Cutting a C₂₂H₁₆ dianion with four hexagons into fragments: lower bounds in the Hubbard model

The neutral parent is C₂₂H₁₆, with the SMILES C=Cc1ccc(-c2cc3ccccc3c3ccccc23)cc1. Its 22 carbons, numbered in that order, have one π orbital each, and the 25 bonds are 1–2–…–20, 21–22, 3–22, 6–21, 7–20, 9–14 and 15–20. The Hamiltonian is H = −t Σ hᵢⱼ + U Σ nᵢ↑nᵢ↓, where hᵢⱼ = Σσ (c†ᵢσ cⱼσ + h.c.) hops along a bond. Here t = 1 and U = 8, so energies are in units of t.

We bound E₀, the lowest energy of this finite lattice model with 24 π electrons, using interacting pieces of at most six atoms.

Bounds are rounded outwards (lower ones down, upper ones up). Gaps and percentages come from the printed numbers.

From above, the best determinant found, which breaks spin symmetry with |n↑ − n↓| up to 0.96, gives 7.786 and a matrix-product state of bond dimension 300 gives E₀ ≤ 4.571, with a hopping energy of −17.5. For a lower bound, put xᵢ = nᵢ − 1 and qᵢ = xᵢ²/2. Since Σxᵢ = 2, the on-site terms equal 8Σqᵢ + 8, and any multiple μ(Σxᵢ − 2) can be subtracted. If H is cut into pieces, E₀ is at least the sum of their lowest eigenvalues, each taken over all electron numbers N and spins S (Anderson's bound).

Start with the bonds. Each term is shared equally among those of the 25 pieces that contain it. Here μ = 3.6, which leaves a constant of 15.2. Like pieces share a row.

piece | how many | N, S | energy ≥
−h₁₂ + 8q₁ + 4q₂ − 3.6x₁ − 1.8x₂ | 1 | 3, 1/2 | −0.705
−h₂₃ + 4q₂ + (8/3)q₃ − 1.8x₂ − 1.2x₃ | 11 | 2, 0 | −0.953
−h₄₅ + 4(q₄ + q₅) − 1.8(x₄ + x₅) | 8 | 2, 0 | −0.829
−h₆₇ + (8/3)(q₆ + q₇) − 1.2(x₆ + x₇) | 5 | 2, 0 | −1.071

So E₀ ≥ 15.2 − 0.705 − 11×0.953 − 8×0.829 − 5×1.071 = −7.975. The pieces' ground states disagree: ⟨q₂⟩ is 0.094 in {2, 3} but 0.275 in {1, 2} (the symmetry-averaged trial state has 0.061). Moving a little of a term to the piece where it contributes the higher energy raises the sum.

The next table tunes the shares, then adds a free-electron piece that spans the whole graph (its minimum is −Σ|one-electron levels|), and then lets overlapping pieces trade terms Sᵢ·Sⱼ, xᵢxⱼ and longer hops that cancel in the sum. Each entry has its own tuned μ. A piece that lies inside a larger one is dropped. A linking piece is a bond that those rings miss, with its neighbours if that makes at most six.

pieces | how many | atoms in each | equal | tuned | free piece | trades | gap/hopping energy | seconds
bonds | 25 | 2 | −7.90 | −7.70 | −5.51 | −5.51 | 58% | 4.9
stars (an atom and its neighbours) | 21 | 3–4 | 0.12 | 1.39 | 1.39 | 1.42 | 18% | 8.4
connected triples | 35 | 3 | −1.43 | −0.36 | −0.36 | −0.13 | 27% | 14
hexagons with linking pieces | 6 | 5–6 | 2.03 | 2.74 | 2.74 | 2.82 | 10% | 21
connected sets of four | 57 | 4 | −0.73 | 1.91 | 1.91 | 2.04 | 14% | 73
bonds with all their neighbours | 24 | 4–6 | 0.54 | 2.43 | 2.43 | 2.64 | 11% | 70

For the hexagons with linking pieces, the three steps remove 28%, 0% and 3% of the equal shares' gap.

Here is a whole certificate on the hexagons with linking pieces, with the shares from the column “tuned” rounded. Here μ = 2.6, which leaves a constant of 13.2. A piece's slack is its mean in the trial state less its bound.

piece | copies | N, S | energy ≥ | slack
−(h₁₂ + h₂₃) − 0.3(h₃₄ + h₃,₂₂) + 8(q₁ + q₂) + 4.5q₃ + q₄ + q₂₂ − 2.6(x₁ + x₂) − 1.6x₃ − 0.3(x₄ + x₂₂) | 1 | 6, 0 | −1.047 | 0.149
−0.7(h₃₄ + h₃,₂₂ + h₅₆ + h₆,₂₁) − (h₄₅ + h₂₁,₂₂) + 3.5q₃ + 7(q₄ + q₂₂) + 7.1(q₅ + q₂₁) + 3.1q₆ − x₃ − 2.3(x₄ + x₂₂) − 2.4(x₅ + x₂₁) − 0.9x₆ | 1 | 7, 1/2 | −1.885 | 0.154
−0.3(h₅₆ + h₆,₂₁) − h₆₇ − 0.4h₇₈ − 0.6h₇,₂₀ + 0.9(q₅ + q₈ + q₂₁) + 4.9q₆ + 5.7q₇ + 1.6q₂₀ − 0.2(x₅ + x₂₁) − 1.7x₆ − 1.8x₇ − 0.3x₈ − 0.5x₂₀ | 1 | 7, 1/2 | −1.157 | 0.300
−0.6(h₇₈ + h₉,₁₄) − 0.4(h₇,₂₀ + h₁₅,₂₀) − (h₈₉ + h₁₄,₁₅) + 2.3q₇ + 7.1q₈ + 4.2(q₉ + q₁₅) + 4.5q₁₄ + 2.1q₂₀ − 0.8x₇ − 2.3x₈ − 1.3x₉ − 1.4(x₁₄ + x₁₅) − 0.6x₂₀ | 1 | 7, 1/2 | −1.984 | 0.676
−(h₉,₁₀ + h₁₀,₁₁ + h₁₁,₁₂ + h₁₂,₁₃ + h₁₃,₁₄) − 0.4h₉,₁₄ + 3.8q₉ + 8(q₁₀ + q₁₁ + q₁₂ + q₁₃) + 3.5q₁₄ − 1.3x₉ − 2.6(x₁₀ + x₁₁ + x₁₂ + x₁₃) − 1.2x₁₄ | 1 | 7, 1/2 | −2.202 | 0.357
−(h₁₅,₁₆ + h₁₆,₁₇ + h₁₇,₁₈ + h₁₈,₁₉ + h₁₉,₂₀) − 0.6h₁₅,₂₀ + 3.8q₁₅ + 8(q₁₆ + q₁₇ + q₁₈ + q₁₉) + 4.3q₂₀ − 1.2x₁₅ − 2.6(x₁₆ + x₁₇ + x₁₈ + x₁₉) − 1.5x₂₀ | 1 | 7, 1/2 | −2.238 | 0.247

So E₀ ≥ 13.2 − 1.047 − 1.885 − 1.157 − 1.984 − 2.202 − 2.238 = 2.687. The slacks add up to 1.883, which is this certificate's gap up to rounding, and 36% of that lies in the piece on {7, 8, 9, 14, 15, 20}. The best entry in the table of all the cuts gives 2.82 ≤ E₀ ≤ 4.571.